Is there a gap in a chain of 3 species with biased exchange?

Each site of an infinite chain has the states |0⟩, |1⟩, |2⟩, and H = Σhᵢ, where hᵢ acts on 2 consecutive sites as 2P₁ + 2P₂ + P₃, with orthogonal projectors on
P₁: |01⟩ − 3|10⟩
P₂: |02⟩ − 4|20⟩
P₃: the span of |11⟩, |22⟩
Bound Δ, the infimum of the positive spectrum over all finite defects and domain walls between zero-energy states.

All bounds are rounded outwards (lower ones down, upper ones up). The percentage width comes from the printed bounds.

The moves conserve the counts N(1) and N(2). Up to period 3, the repeating patterns on which no term acts are 0 and 12.

Upper bounds. H maps a finite defect in such patterns only to other shapes and positions of it, and any positive level among these is at least Δ (z is the Bloch phase per step, tried at ±1). A search of hundreds of defects for low levels gave these examples:
- …000 2 000… only hops, in steps of 1. On it 17H = 34 − 8z − 8z⁻¹. At z = 1 this is 18/17.
- …1212 0 1212… and …2121 0 2121… form a closed class, which travels in steps of 2. On it 85H = [[177,−40−51z⁻¹], [−40−51z,163]]. At z = 1 the lowest level is (170 − 7√170)/85 ≤ 0.9263.
- …000 1 000… only hops, in steps of 1. On it 5H = 10 − 3z − 3z⁻¹. At z = 1 this is 4/5.
- …000 1 1212… reaches more than 1000 shapes. Keeping 3, 10, 40, 200, 1000 of them, always adding the narrowest neighbour (widths up to 3, 5, 7, 9, 11), and minimizing ⟨H²⟩/⟨H⟩, which ignores zero modes, gives Δ ≤ 0.975, 0.787, 0.7573, 0.7521, 0.75061.

On 3 sites, h₁+h₂ splits the strings on which it acts into connected classes:
001 010 100: [[1,−3,0], [−3,10,−3], [0,−3,9]]/5, eigenvalues 0, 7/5, 13/5
002 020 200: [[2,−8,0], [−8,34,−8], [0,−8,32]]/17, eigenvalues 0, 26/17, 42/17
011 101 110: [[6,−3,0], [−3,10,−3], [0,−3,14]]/5, characteristic polynomial (x − 2)(25x² − 100x + 66), eigenvalues (10 − √34)/5, 2, (10 + √34)/5
012 102 120: [[17,−51,0], [−51,163,−40], [0,−40,160]]/85, characteristic polynomial x(85x² − 340x + 322), eigenvalues 0, 1.54, 2.46
021 201 210: [[10,−40,0], [−40,177,−51], [0,−51,153]]/85, characteristic polynomial x(85x² − 340x + 308), eigenvalues 0, 1.39, 2.61
022 202 220: [[19,−8,0], [−8,34,−8], [0,−8,49]]/17, characteristic polynomial (x − 2)(289x² − 1156x + 803), eigenvalues (34 − √353)/17, 2, (34 + √353)/17
111 (and 1 more with this spectrum): 2
112 (and 3 more with this spectrum): 1

A short certificate, checked exactly, is M = {h₁,h₂} + ΣᵢΣ_P aᵢ(P) g(P) Pᵢ ≥ 0, where h = Σg(P) P:
projector | g | a₁, a₂ | g − Σa
P₁ | 2 | 4/5, 9/20 | 3/4
P₂ | 2 | 6/7, 11/28 | 3/4
P₃ | 1 | 0, 1/4 | 3/4
The anticommutators have total weight 1 at distance 1, as in H², and farther terms commute and have products ≥ 0. So the translates of M add up to at most H² − (3/4)H, and Δ ≥ 3/4. On each class of connected states on which a term acts, M is
001 010 100: [[9,−39,36], [−39,169,−156], [36,−156,144]]/100, eigenvalues 0 (×2), 161/50
002 020 200: [[187,−972,896], [−972,5192,−5216], [896,−5216,6528]]/4046, eigenvalues 0, 0.156, 2.79
011 101 110: [[81,−120,36], [−120,225,−195], [36,−195,441]]/100, characteristic polynomial x(200x² − 1494x + 1989), eigenvalues 0, 1.73, 5.74
012 102 120: [[952,−3276,1680], [−3276,11363,−6140], [1680,−6140,4400]]/5950, eigenvalues 0, 0.146, 2.66
021 201 210: eigenvalues 0, 0.00998, 3.36
022 202 220: eigenvalues 0.0846, 1.77, 5.34
111 (and 1 more with this spectrum): 9/4
112 (and 1 more with this spectrum): 0
122 (and 1 more with this spectrum): 1/4

Lower bounds. Let εₘ be the least nonzero level of m consecutive terms with open ends. Terms more than 1 apart commute, so their products are ≥ 0, and ‖h‖ ≤ 2. Squaring the block and adding its translates, as Knabe did, then gives Δ ≥ (mεₘ − 2)/(m − 1). Gosset and Mozgunov's weights j(m + 1 − j) on the terms give (ε₇ − 1/6) at m = 7. More flexibly, a semidefinite program makes Σᵢⱼhᵢhⱼ/(m − |i − j|) − γΣhᵢ/m + Y⊗1 − 1⊗Y ≥ 0 on the block, where Y acts on the excited states of m − 1 terms, within each class of strings that they connect. Over all translates Y cancels and only distant products are missing, so H² ≥ γH and Δ ≥ γ.
m | largest matrix | εₘ ≥ | in the class of | Knabe | Gosset–Mozgunov | unknowns in Y | γ | seconds
2 | 3 | 0.8338 | 011 | none | none | 4 | 0.74999 | 0.05
3 | 6 | 0.7850 | 0011 | 0.1775 | 0.256 | 30 | 0.74999 | 0.1
4 | 10 | 0.7664 | 00011 | 0.3552 | 0.436 | 170 | 0.74999 | 0.3
5 | 20 | 0.7582 | 000011 | 0.447 | 0.516 | 900 | 0.74999 | 1
6 | 35 | 0.7543 | 0000011 | 0.505 | 0.560 | – | not run | 0.3
7 | 70 | 0.7523 | 00000011 | 0.544 | 0.585 | – | not run | 0.7

What mattered at m = 5. Each version of that inequality is limited by a worst block state (uncertified), whose products at distance 0, 1, … add up to about the best γ, in units of its energy. With Y = 0 it has 3, 11, 19, 26, 41% of its energy on successive terms, whereas Y forces equal shares.
version | % of its energy in the leading parts of h | products by distance | γ
Y = 0 | P₁: 55, P₃: 45 | 1.548, −0.959, ≈0, ≈0, ≈0 | 0.589
no products beyond distance 1 | P₃: 58, P₁: 42 | 1.417, −0.667 | 0.74999
full | P₃: 58, P₁: 42 | 1.417, −0.667, ≈0, ≈0, ≈0 | 0.74999

So 3/4 ≤ Δ ≤ 0.75061, a width of 0.081% of the upper bound.